Contact forces on a line: energy bounds for AAABC with masses 1 : 1 : 1

Particles on a continuous line, at zero total momentum, have H = Σpᵢ²/2mᵢ − Σgᵢⱼ δ(xᵢ − xⱼ), with ħ = 1, masses m_A = 1, m_B = 1 and m_C = 1, and couplings g_AA = 0, g_AB = 4, g_AC = 4 and g_BC = −1. Like particles are bosons. Bound the bottom E of the spectrum of AAABC, and test its stability.

Bounds given as decimals are rounded outwards (lower ones down, upper ones up), and decimal values of ε down. Percentages come from the printed numbers.

Pairs. If the kinetic energy is shared out as Σaᵢⱼpᵢⱼ², with pᵢⱼ conjugate to xᵢ − xⱼ, each attractive pair contributes at least −g²/4a. With μ the reduced mass, the naive a = 1/(8μ) drops the pairs' overall motion, and Hall and Post's a = (mᵢ + mⱼ)/(2μΣm) does not. Their optimized version also mixes spectators' momenta into each pᵢⱼ (particles are numbered alphabetically). Percentages are gaps to the best upper bound, relative to its size.
The attractive pairs AB and AC get a = (1/4, 1/4) and E ≥ 3 × (−16) + 3 × (−16) = −96 (219%), or a = (2/5, 2/5) and E ≥ 3 × (−10) + 3 × (−10) = −60 (99%). With p₁₄ = (p₁ − p₄)/2 − (39/314)(p₂ + p₃) + (3/314)p₅ and p₁₅ = (p₁ − p₅)/2 − (39/314)(p₂ + p₃) + (3/314)p₄, the shares can be a = (0.6412, 0.6412), rounded down, and E ≥ −37.43 (24%).

Orderings. Cut space into the orderings of the particles, and split each contact's g into shares y and y′ for the two orderings that meet there. In one ordering, give the particles numbers u that step up by y from left to right. Completing the squares |∂ᵢΨ + 2mᵢuᵢΨ|², with Σmu shifted to 0, absorbs those shares and leaves the energy ε = −2[Σmu² − (Σmu)²/Σm], so E ≥ min ε. One choice is y = g/2. Another is Barta's, 2mᵢuᵢ = −∂ᵢ ln ψ for ψ = exp(−Σκᵢⱼ|xᵢ − xⱼ|) with κ = μg, and then ε is ψ's local energy. Mirror images are counted together.
Here κ = 0 (AA), 2 (AB), 2 (AC) and −1/2 (BC).
ordering | ε for y = g/2 | 2mu from ψ | its ε
AAABC | −38/5 | −4, −4, −4, 13/2, 11/2 | −241/4
AAACB | −38/5 | −4, −4, −4, 13/2, 11/2 | −241/4
AABAC | −272/5 | −4, −4, 5/2, 0, 11/2 | −137/4
AABCA | −87/5 | −4, −4, 5/2, 3/2, 4 | −113/4
AACAB | −272/5 | −4, −4, 5/2, 0, 11/2 | −137/4
AACBA | −87/5 | −4, −4, 5/2, 3/2, 4 | −113/4
ABAAC | −208/5 | −4, −3/2, 0, 0, 11/2 | −97/4
ABACA | −80 | −4, −3/2, 0, 3/2, 4 | −73/4
ACAAB | −208/5 | −4, −3/2, 0, 0, 11/2 | −97/4
BAAAC | −16 | −11/2, 0, 0, 0, 11/2 | −121/4
Halving is limited by ABACA, where u = (0, 2, 4, 6, 8) and E ≥ −2[120 − 20²/5] = −80 (165%). Barta's choice is limited by AAABC, and gives E ≥ −241/4 (100%).

Best shares. Maximizing min ε, with y + y′ ≥ g at each contact, is a convex problem, whose solution is rounded here. The last column compares its multipliers with the orderings' probabilities in the best one-term trial state, each rounded so that they add up to 1.
ordering | y | ε | probability
AAABC | 0, 0, 3.82, −0.5 | −30.84 | 0.079 / 0.053
AAACB | 0, 0, 3.82, −0.5 | −30.84 | 0.079 / 0.052
AABAC | 0, 2.44, 0.18, 1.99 | −30.74 | 0.100 / 0.093
AABCA | 0, 2.98, −0.5, 2.01 | −30.79 | 0.107 / 0.114
AACAB | 0, 2.44, 0.18, 1.99 | −30.74 | 0.100 / 0.093
AACBA | 0, 2.98, −0.5, 2.01 | −30.79 | 0.107 / 0.114
ABAAC | 1.23, 1.56, 0, 2.44 | −30.89 | 0.108 / 0.119
ABACA | 1.56, 1.02, 1.02, 1.56 | −30.79 | 0.118 / 0.146
ACAAB | 1.23, 1.56, 0, 2.44 | −30.89 | 0.108 / 0.119
BAAAC | 2.77, 0, 0, 2.77 | −30.70 | 0.094 / 0.097
So E ≥ −30.89, and with six decimals in y, E ≥ −30.80 (2.2%, 0.09 s).

Upper bounds. The state exp(−Σ c × gap between neighbours) is continuous if each rate c depends only on the two groups that the gap separates, and an ordering then has weight Π1/c, as does its mirror image.
Barta's ψ has c = 4 (A|AABC), 11/2 (B|AAAC), 11/2 (C|AAAB), 8 (AA|ABC), 11/2 (AB|AAC), 11/2 (AC|AAB) and 12 (BC|AAA), and the weighted mean of its ε gives E ≤ −29.26. Rates (4.4, 5.4, 5.4, 7.9, 6.2, 6.2, 11) give −29.89, and a sum of six such terms gives −30.14 (11 s).

Result. The same method bounds the fragments, whose energies are the break-up thresholds. For the whole cluster, −30.80 ≤ E ≤ −30.14. The thresholds obey E(AABC) ≥ −18.38, E(AAAB) ≥ −13.50, E(AAAC) ≥ −13.50 and E(AAB) + E(AC) ≥ −12.58, and the rest are no lower than the last, so AAABC is stable by at least 11.